How a Zeeman field on C2 polarizes the rest of 1,3-dithiolium

1,3-Dithiolium, C₃H₃S₂⁺, is the planar ring S–CH–S–CH–CH, numbered 1 to 5 in that order. The ring atoms lie on a circle in the yz plane, with z pointing from its centre to C2 and numbers increasing from +z towards +y, and outside bonds are radial. Its bonds, and their symmetric copies, are S1–C2 = 1.69, S3–C4 = 1.71, C4–C5 = 1.38 and C–H = 1.09 Å. Ĥ is the Coulomb Hamiltonian of 6 π electrons (46 more are frozen) in 5 orbitals: π₁² π₂² π₃² of Hartree–Fock (RHF) in cc-pVDZ, and the 2 virtual π combinations closest to the STO-3G space. Its rounded integrals define a finite-basis problem, not the continuum one. Energies are in Eh, with totals counted from E(RHF) = −910.114 Eh. The Fock levels are π₁ −0.767 (26% each on S1 and S3), π₂ −0.604 (45% each on S1 and S3), π₃ −0.581 (32% each on C4 and C5), π₄ −0.088 (52% on C2) and π₅ 0.037 (45% each on C4 and C5). Percentages are uncertified weights of orbitals on atoms and, below, of vectors in excitations i → a of the RHF determinant (only the largest are listed).

ψ is the lowest of 28 ¹A₁ states (in C₂v), with energy E₀. Let O_b be the π spin S_z on atom b, in Löwdin-orthogonalized projections of the valence STO-3G functions. Adding −εO_a to Ĥ, where a is C2, changes ⟨O_b⟩ by εR_b to first order. Bound R_b, first when b is C4. Bounds are rounded outwards. Widths are taken from the printed bounds; other table entries, intermediate steps and diagnostics use unrounded values.

As an exception, the self-response's ratio to the uncoupled one comes from the printed numbers. Its range is rounded outwards.

R_b = 2⟨f|K⁻¹|g⟩, where K = Ĥ − E₀, and f and g are O_aψ and O_bψ, both triplets. An untimed diagonalization, then verified, supplies ψ and the gap in K ⪰ Δ for each symmetry in which f has a part:
symmetry | states | lowest state | Δ | f consists of | ‖f‖ | ‖g‖ | ⟨f, g⟩
³A₁ | 21 | 86% π₃ → π₄ | 0.191 | 59% π₃ → π₄ and 38% π₁ → π₄ | 0.3998 | 0.1449 | −0.011

For any x and y, with residuals r = f − Kx and s = g − Ky, J = ⟨f, y⟩ + ⟨x, s⟩ is off by ⟨r|K⁻¹|s⟩. As ‖2K⁻¹ − 1/Δ‖ ≤ 1/Δ, R_b lies in 2J + (⟨r, s⟩ ± ‖r‖‖s‖)/Δ (Barnsley–Robinson). With x = y = 0 this is (−0.01103 ± 0.3998×0.1449)/0.191 ≈ [−0.37, 0.25]. Taking x = f/ω, with f's mean excitation energy ω = 0.215, and y likewise, gives −0.1544 + (−0.0007940 ± 0.1239×0.04229)/0.191 ≈ [−0.186, −0.131]. Later rows make J stationary in larger spaces: the span of O_cψ over all atoms c, or excitations of the determinant. Widths are relative to the uncertified R_b = −0.164.
x and y | dimension | ms | 2J | centre shift | ± | R_b | relative width | R_a
x = y = 0 | 0 | 1 | 0 | −0.058 | 0.303 | [−0.37, 0.25] | 378% | [0.00, 1.68]
x ∝ f, y ∝ g | 1 | 1 | −0.1544 | −0.0042 | 0.0274 | [−0.186, −0.131] | 34% | [1.48, 1.65]
span of all O_cψ | 2 | 1 | −0.154 | −0.0116 | 0.0223 | [−0.188, −0.143] | 27% | [1.50, 1.65]
singles | 3 | 0.9 | −0.13 | −0.051 | 0.155 | [−0.34, −0.02] | 195% | [1.35, 2.30]
up to doubles | 11 | 0.9 | −0.161 | −0.008 | 0.079 | [−0.25, −0.08] | 104% | [1.41, 2.18]
up to triples | 20 | 1 | −0.164114 | −0.000438 | 0.000438 | [−0.16499, −0.16411] | 0.54% | [1.5634, 1.5666]

The 2 vectors made from the correlated ψ give an interval 3.8 times narrower than the 11 excitations of the determinant.

For all atoms, beside the uncertified sum over uncoupled RHF orbitals:
b | bonds from C2 | ⟨f, g⟩ | uncoupled | x ∝ f, y ∝ g | span of all O_cψ | up to triples | first of all the trial spaces to fix the sign
C2 | 0 | 0.1598 | 0.451 | [1.48, 1.65] | [1.50, 1.65] | [1.5634, 1.5666] | x ∝ f, y ∝ g
S1, S3 | 1 | −0.0689 | −0.173 | [−0.657, −0.569] | [−0.651, −0.592] | [−0.61827, −0.61759] | x ∝ f, y ∝ g
C4, C5 | 2 | −0.0110 | −0.052 | [−0.186, −0.131] | [−0.188, −0.143] | [−0.16499, −0.16411] | x ∝ f, y ∝ g

Alternation of the sign with the number of bonds provably fails at C4. By the best bounds on R_a, the self-response is 3.46 to 3.48 times the uncoupled one.